Barta bounds for the 5gδ level of FN¹⁵⁺ at R = 2

An electron in ℝ³ has H = −½Δ − 9/r_A − 7/r_B in atomic units, with A and B fixed 2 apart. With ξ = (r_A+r_B)/2 and η = (r_B−r_A)/2, 5gδ is ρ²e^(2iφ)f(ξ)g(η), in cylindrical ρ and φ, where f has no node and g has 2 nodes. We enclose its energy E without any integral.

Bounds are rounded outwards (lower ones down, upper ones up). Gaps come from the printed bounds.

For E = −(1/2)p², 2r_Ar_B(H−E) acts on fg as the sum of
X = −(ξ²−1)∂² − 6ξ∂ + p²(ξ²−1) − 32ξ and Y = −(1−η²)∂² + 6η∂ + p²(1−η²) − 4η.
X's lowest eigenvalue α and Y's third β grow with p and cancel at 5gδ, so α + β ≥ 0 at some p proves E ≥ −(1/2)p². Barta's inequality, applied between the nodes, keeps them within the ranges of Xf/f and Yg/g for trial functions with the right numbers of nodes. These ratios have poles unless Xf and Yg vanish at the nodes.

From below, take p = 3.24, t = (ξ−1)/(ξ+1) in [0,1), and f = (ξ+1)^(1.94) e^(−3.24ξ)h(t). Then Xf/f has the term (6.48×4.94 − 32)ξ ≥ 0.0112, and the rest is −18.3912 − 7.6436t − [t(1−t)²h″ + (3 − 11.08t − 4.88t²)h′]/h. Put h = exp(∫v dt) with v = 0.57. That makes the rest
−20.1012 − 1.6529t + 3.4314t² − 0.3249t³,
whose turning and end values are −20.1012 at t = 0, −20.3050 at 0.25 and −18.6476 at 1. Adding the ξ term's 0.0112, α ≥ −20.294.
Put g = (η+0.33)(η−0.51)exp(∫v dη) with v = ℓ + (η+0.33)(η−0.51)(−0.07 − 0.06η), where ℓ ≈ 0.3929 + 0.9499η has the least degree that makes Yg vanish at −0.33 and 0.51. Then Yg/g = 10.4976 − 4η − 10.4976η² − (1−η²)(1.1364 + 0.6688η + 0.7179η² − 0.1637η³ − 0.1132η⁴ + 0.0071η⁵ + 0.0036η⁶) + 6η(0.4047 + 0.9726η − 0.0592η² − 0.06η³) − (−11.0178 − 2.1721η − 4.0646η² + 0.2584η³ + 0.24η⁴), the last bracket coming from differentiating the factor (η+0.33)(η−0.51). That is
20.3791 − 0.0684η − 0.1792η² + 0.2190η³ + 0.2311η⁴ − 0.1708η⁵ − 0.1168η⁶ + 0.0071η⁷ + 0.0036η⁸,
whose turning and end values are 20.3309 at η = −1, 20.3241 at −0.87, 20.3847 at −0.16, 20.3321 at 0.64, 20.3325 at 0.74 and 20.3047 at 1. So β ≥ 20.304, α + β ≥ 0.01, and E ≥ −(1/2)(3.24)² ≥ −5.249. Here and below, coefficients are shown rounded, but each step and value uses the exact ones.

From above, take p = 3.2, and f = (ξ+1)^(2) e^(−3.2ξ)h(t). Then Xf/f has the term (6.4×5 − 32)ξ = 0, and the rest is −18.8 − 8t − [t(1−t)²h″ + (3 − 10.8t − 5t²)h′]/h. Put h = exp(∫v dt) with v = 0.5. That makes the rest
−20.3 − 2.85t + 3t² − 0.25t³,
whose turning and end values are −20.300 at t = 0, −21.006 at 0.51 and −20.400 at 1. So α ≤ −20.30.
Put g = (η+0.33)(η−0.51)exp(∫v dη) with v = ℓ + (η+0.33)(η−0.51)(−0.1 − 0.1η), where ℓ ≈ 0.393 + 0.950η has the least degree that makes Yg vanish at −0.33 and 0.51. Then Yg/g = 10.24 − 4η − 10.24η² − (1−η²)(1.153 + 0.643η + 0.602η² − 0.243η³ − 0.190η⁴ + 0.016η⁵ + 0.01η⁶) + 6η(0.410 + 0.985η − 0.082η² − 0.1η³) − (−11.007 − 2.278η − 4.235η² + 0.364η³ + 0.4η⁴)
= 20.094 + 0.093η + 0.454η² + 0.030η³ − 0.207η⁴ − 0.260η⁵ − 0.200η⁶ + 0.016η⁷ + 0.01η⁸,
whose turning and end values are 20.270 at η = −1, 20.271 at −0.98, 20.090 at −0.10, 20.277 at 0.70 and 20.031 at 1. So β ≤ 20.28, α + β ≤ −0.02, and E ≤ −(1/2)(3.2)² ≤ −5.12.

At p = 3.24, α's floor −20.294 becomes −26.03 without the coefficient 0.57. At p = 3.24, β's floor 20.304 becomes 18.89 with the node −0.33 at −0.38, 16.69 with the node −0.33 at −0.28, 15.32 with the node 0.51 at 0.46, 18.26 with the node 0.51 at 0.56, 19.90 without the coefficient −0.07 and 20.265 without the coefficient −0.06. Without (ξ+1)^(1.94), Xf/f would fall like −12.56ξ and give no bound.

Tuning p, the nodes and the polynomials in the two exponents, of the listed degrees in t and η, gives these bounds on E. It starts from a fit to the finite-difference results below. The slack is how far the floors lie under α and β at the true p.
degrees | lower | upper | gap/(−E) | slack under α, β | time
0, 2 | −6.15 | −4.77 | 26% | 6, 0.1 | 70 ms
0, 3 | −6.14 | −4.79 | 26% | 6, 0.07 | 80 ms
1, 4 | −5.240 | −5.143 | 1.9% | 0.03, 0.01 | 80 ms
1, 5 | −5.239 | −5.144 | 1.8% | 0.03, 0.005 | 0.1 s
2, 6 | −5.2338 | −5.2315 | 0.044% | 0.007, 0.0003 | 0.1 s
3, 8 | −5.23239 | −5.23219 | 0.0038% | 0.0001, 2×10⁻⁵ | 0.2 s
4, 10 | −5.2323619 | −5.2323547 | 0.00014% | 2×10⁻⁵, <10⁻⁶ | 0.3 s

Finite differences, uncertified, give E ≈ −5.23236 and α = −β ≈ −20.32, with g vanishing at η ≈ −0.330 and 0.510.